Local energies of the Ising chain with a Dzyaloshinskii–Moriya term

Each site n ∈ ℤ has a spin ½, with Pauli matrices Xₙ, Yₙ, Zₙ, and

H = Σₙ [−ZₙZₙ₊₁ + 0.5 XₙZₙ₊₁ − 0.5 ZₙXₙ₊₁ − Xₙ].

Bound the ground-state energy per site, e, by Barta's inequality with Jastrow functions.

Bounds are rounded outwards (lower ones down, upper ones and ⟨H⟩ up), but a fraction's decimal after ≈ is rounded to the nearest. Gaps come from the printed bounds.

No off-diagonal element in the z basis is positive. The ground state is then nonnegative, so for any ψ > 0, e is an average of the local energy Hψ/ψ per site over configurations, and at least its minimum.

For ψ = 1 the local energy is −2 on the repeated pattern ↑, 0 on ↑↓, −2/3 on ↑↑↓ and −1 on ↑↑↑↓, and a search of all patterns finds nothing lower than −2.

For ψ = Πₙ u^((1/2) ZₙZₙ₊₁), lowering Zₙ multiplies ψ by u^(−Zₙ₋₁ − Zₙ₊₁) (with the values before the move).

pattern | local energy | at u = 3/2
↑ | −1 − u⁻² | −1.4444
↑↓ | 1 − u² | −1.2500
↑↑↓ | −1/3 − (1/3)u² | −1.0833
↑↑↑↓ | −0.5 − 0.25(u⁻² + u²) | −1.1736

Each piece of the local energy depends on at most three consecutive spins, so a configuration is a path through overlapping words, and the lowest is a cycle. The table shows a few, including the lowest from a search of them all, the pattern ↑, so e ≥ −13/9 ≈ −1.4444. In units of 1/36, the pieces that depend on a word's last spin and on none later add up to −52 on ↑↑↑, −36 on ↑↑↓, −45 on ↑↓↑, −108 on ↑↓↓, −36 on ↓↑↑, −45 on ↓↑↓, 36 on ↓↓↑, −52 on ↓↓↓. With V equal to −40 on ↑↑, −56 on ↑↓, −49 on ↓↑, 0 on ↓↓, adding V(word without its first spin) − V(word without its last) brings each to −52 or more.

For ψ = Πₙ u^((1/2) ZₙZₙ₊₁) v^((1/2) ZₙZₙ₊₂), lowering Zₙ multiplies ψ by u^(−Zₙ₋₁ − Zₙ₊₁) v^(−Zₙ₋₂ − Zₙ₊₂).

pattern | local energy | at u = 3/2, v = 8/7
↑ | −1 − u⁻²v⁻² | −1.3403
↑↓ | 1 − u²v⁻² | −0.7227
↑↑↓ | −1/3 − (1/3)u²v² | −1.3129
↑↑↑↓ | −0.25(u⁻²v² + u²v²) − 0.5v⁻² | −1.2626
↑↑↓↓ | −v² | −1.3061

With words of five spins, the search finds no cycle below the pattern ↑, so e ≥ −193/144 ≈ −1.3403.

A matrix-product state of bond dimension 32 gives e ≤ −1.273. Each row below optimizes one factor for every product of z components of its type. The factors printed above were simplified, so a row of the same type can do better. A gap is the distance to −1.273 as a fraction of |e| ≈ 1.273.

products | factors | e ≥ | gap | some lowest patterns | ⟨H⟩ in ψ | time
one site | 1 | −2 | 57% | ↑, ↓ | −0.99999 | 0.01 s
pairs, distance ≤ 1 | 2 | −1.415 | 11% | ↑, ↓, ↑↓ | −1.242 | 0.01 s
pairs, distance ≤ 2 | 3 | −1.334 | 4.8% | ↑, ↓, ↑↑↓ | −1.260 | 0.01 s
pairs, distance ≤ 3 | 4 | −1.314 | 3.2% | ↑, ↓, ↑↑↓↓ | −1.2638 | 0.01 s
pairs, distance ≤ 4 | 5 | −1.307 | 2.7% | ↑, ↓, ↑↑↑↓↓ | −1.2646 | 0.02 s
pairs, distance ≤ 5 | 6 | −1.304 | 2.4% | ↑, ↓, ↑↑↑↑↓↓ | −1.2648 | 0.03 s
pairs, distance ≤ 6 | 7 | −1.303 | 2.4% | ↑, ↓, ↑↑↑↑↑↓↓ | not computed | 0.08 s
degree ≤ 4, distance ≤ 4 | 15 | −1.295 | 1.7% | ↑, ↓, ↑↑↑↑↓ | −1.2694 | 0.09 s
degree ≤ 4, distance ≤ 5 | 26 | −1.289 | 1.3% | ↑, ↓, ↑↑↓ | −1.2706 | 0.7 s

So local energies and that state give −1.289 ≤ e ≤ −1.273. The lower bound comes from the optimized factors of the row “degree ≤ 4, distance ≤ 5”, by a separate certificate that is not printed. For comparison, locally translation-invariant density matrices on six spins give e ≥ −1.288 (0.1 s). Altogether, with those density matrices, −1.288 ≤ e ≤ −1.273.